Weighted clusters for the SU(3) Heisenberg model on a partly diamond-decorated star lattice, J = (1, 0.6, 0.5)

SU(3) spins, each with three colours, sit on the infinite star lattice with each bond of one kind replaced by a bonded pair of sites, each joined to both its ends. Its 2D cell has twelve sites (A1 to A6, B1 to B6), and A5(−1,0) is A5 shifted by (−1,0) cells. Each cell's 21 bonds form three symmetry classes:
class 1, J₁ = 1: A1–A2, A1–A3, A2–A3, A4–A5(−1,0), A4–A6(−1,1), A5–A6(0,1) (original bonds, making triangles)
class 2, J₂ = 0.6: A1–B5, A1–B6, A2–B1, A2–B2, A3–B3, A3–B4, A4–B3, A4–B4, A5–B1, A5–B2, A6–B5, A6–B6 (making squares)
class 3, J₃ = 0.5: B1–B2, B3–B4, B5–B6 (making dimers)
H = Σ J Pᵢⱼ counts each bond once. Pᵢⱼ swaps two sites' colours. Bound the ground-state energy per site, e.

Bounds are rounded outwards (lower ones down, upper ones up), and a tiny safety margin can shift even round values. Gaps and percentages come from the printed numbers.

Let p₁, p₂, p₃ be the means of ⟨P⟩ over each class. Then e = 0.5 p₁ + 0.6 p₂ + 0.125 p₃. The contents of Young diagrams with at most three rows show p₃ ≥ −1 on a bond, 2p₂ + p₃ ≥ −2 on a three-arm star (B1, A2, A5, B2) and 2p₁ + 2p₂ ≥ −2 on a four-arm star (A1, A2, A3, B5, B6). Multiplying by 0.075, 0.05 and 0.25 and summing gives e ≥ −0.6750.

Any state bounds e from above. These repeat a unit along the given cell vectors, perhaps with commuting or disjoint gates on top, so that interval arithmetic can evaluate them on the infinite lattice.
optimized unit | repeated by | e ≤
twelve unentangled spins | (1,0) (0,1) | 10⁻⁶
one 10-site and two 7-site clusters | (1,0) (1,−2) | −0.5163
one 10-site and two 7-site clusters joined by five 3-site gates | (1,0) (1,−2) | −0.5455

For Anderson's cluster bound, spread one cell's total couplings, 6 for p₁, 7.2 for p₂ and 1.5 for p₃, over the matching terms in a cluster, to make an operator W. Averaged over its symmetry copies, ⟨W⟩ = 12e in the ground state, so e ≥ λ/12 for its lowest eigenvalue λ. The weights can be tuned, and other terms added with weights that cancel over equivalent places, since neither changes that average. These are five of 26 clusters tried with tuned weights, each the best trade-off of bound and simplicity in its size range, except IV, picked as a weaker contrast:
I, A1 with its four neighbours and one further site: A1, B5, B6, A6, A2, A3
II, a class-3 bond with its two neighbours and four further sites: B1, B2, A2, A5, A1, A3, A4(1,0), A6(0,1)
III, A1 with two of its four neighbours and six further sites: A1, A2, A3, B1, B2, B3, B4, A4, A5
IV, a class-1 triangle with its six neighbours: A1, A2, A3, B1, B2, B3, B4, B5, B6
V, a triangle with its three neighbours and five further sites: A5, B1, B2, A2, A6(0,1), A4(1,0), A1, A3, B5(0,1), B6(0,1), A1(0,1)

The table has certified lower bounds on e, with the number of free weights in brackets. The gap is from a row's best bound to the best trial state's energy, relative to 0.9538, that state's depth below the infinite-temperature energy 49/120.
cluster | sites | bonds by class | equal weights | tuned weights | added pair terms | added three-site terms | gap | seconds
I | 6 | 3+4+1 | −0.8567 | −0.6670 (2) | none free | −0.6670 (3) | 13% | 0.2
II | 8 | 6+4+1 | −0.7024 | −0.6206 (1) | none free | none free | 7.9% | 0.4
III | 9 | 3+8+2 | −0.8431 | −0.6464 (2) | −0.6294 (4) | −0.6234 (9) | 8.2% | 1
IV | 9 | 3+6+3 | −0.6910 | none free | none free | none free | 15% | 0.1
V | 11 | 6+8+2 | −0.7162 | −0.6192 (9) | −0.6138 (23) | not run | 7.2% | 10
On V, tuned weights close 57% of the gap from −0.7162 and added pair terms 3.2%. The 8 sites of II beat the 9 of IV by 0.0704.

Number the sites of II from 1 to 8. Each row's terms share its weight evenly.
for | terms | equal weight | mean in a ground state of that W | tuned weight
p₁ | 3–5, 3–6, 4–7, 4–8 | 4 | −0.467 | 6.14
p₁ | 5–6, 7–8 | 2 | −1.000 | −0.14
p₂ | 1–3, 1–4, 2–3, 2–4 | 7.2 | −0.425 | 7.2
p₃ | 1–2 | 1.5 | −1.000 | 1.5
Equal weights let p₁ be −1.000 on 5–6 but −0.467 on the equivalent 3–5. Tuning gives these two terms the weights −0.070 and 1.5, and both means become −0.582 in a mixture of the tuned W's lowest states. For the Young diagrams [4,2,2], [3,3,2], [5,2,1], [4,3,1], [6,1,1], W's lowest levels are −7.4487, −7.4454, −6.4775, −5.9142, −2.2359, and no other sector goes below the least of them. With these rounded weights, interval Cholesky factorization proves W ≥ −7.4487, so e ≥ −0.6208. The table's −0.6206 comes from a separate certificate, with the weights tuned to seven decimals.

The best lower bound is the table's entry for V with added pair terms, whose certificate isn't printed. So −0.6138 ≤ e ≤ −0.5455, which is 0.5455 to 0.6138 below the unentangled state's 0.
uncertified mean | optimum of cluster V | best trial state | difference × coefficient in e
p₁ | −0.5961 | −0.6517 | −0.0278
p₂ | −0.3178 | −0.1579 | 0.0959
p₃ | −1.0000 | −1.0000 | 0.0000
The last column adds up to 0.0681, which differs from cluster V's gap of 0.0683 owing to rounding.

Retuning cluster II, without added terms, at other values of J₃ gives these bounds, beside its uncertified means:
J₃ | e ≥ | p₁ | p₂ | p₃
−0.1 | −0.5507 | −0.66 | −0.32 | 1.00
0.1 | −0.5251 | −0.58 | −0.36 | −0.58
0.3 | −0.5706 | −0.58 | −0.34 | −1.00
0.7 | −0.6706 | −0.58 | −0.34 | −1.00
0.9 | −0.7206 | −0.58 | −0.34 | −1.00
1.3 | −0.8206 | −0.58 | −0.34 | −1.00
Used as a trial state at another J₃, the original ground state has energy e + (0.25 p₃)(J₃ − 0.5), which can't be below that row's bound. Since e ≤ −0.5455, J₃ = 0.1 gives p₃ ≤ (−0.5251 + 0.5455)/(−0.1) ≤ −0.204.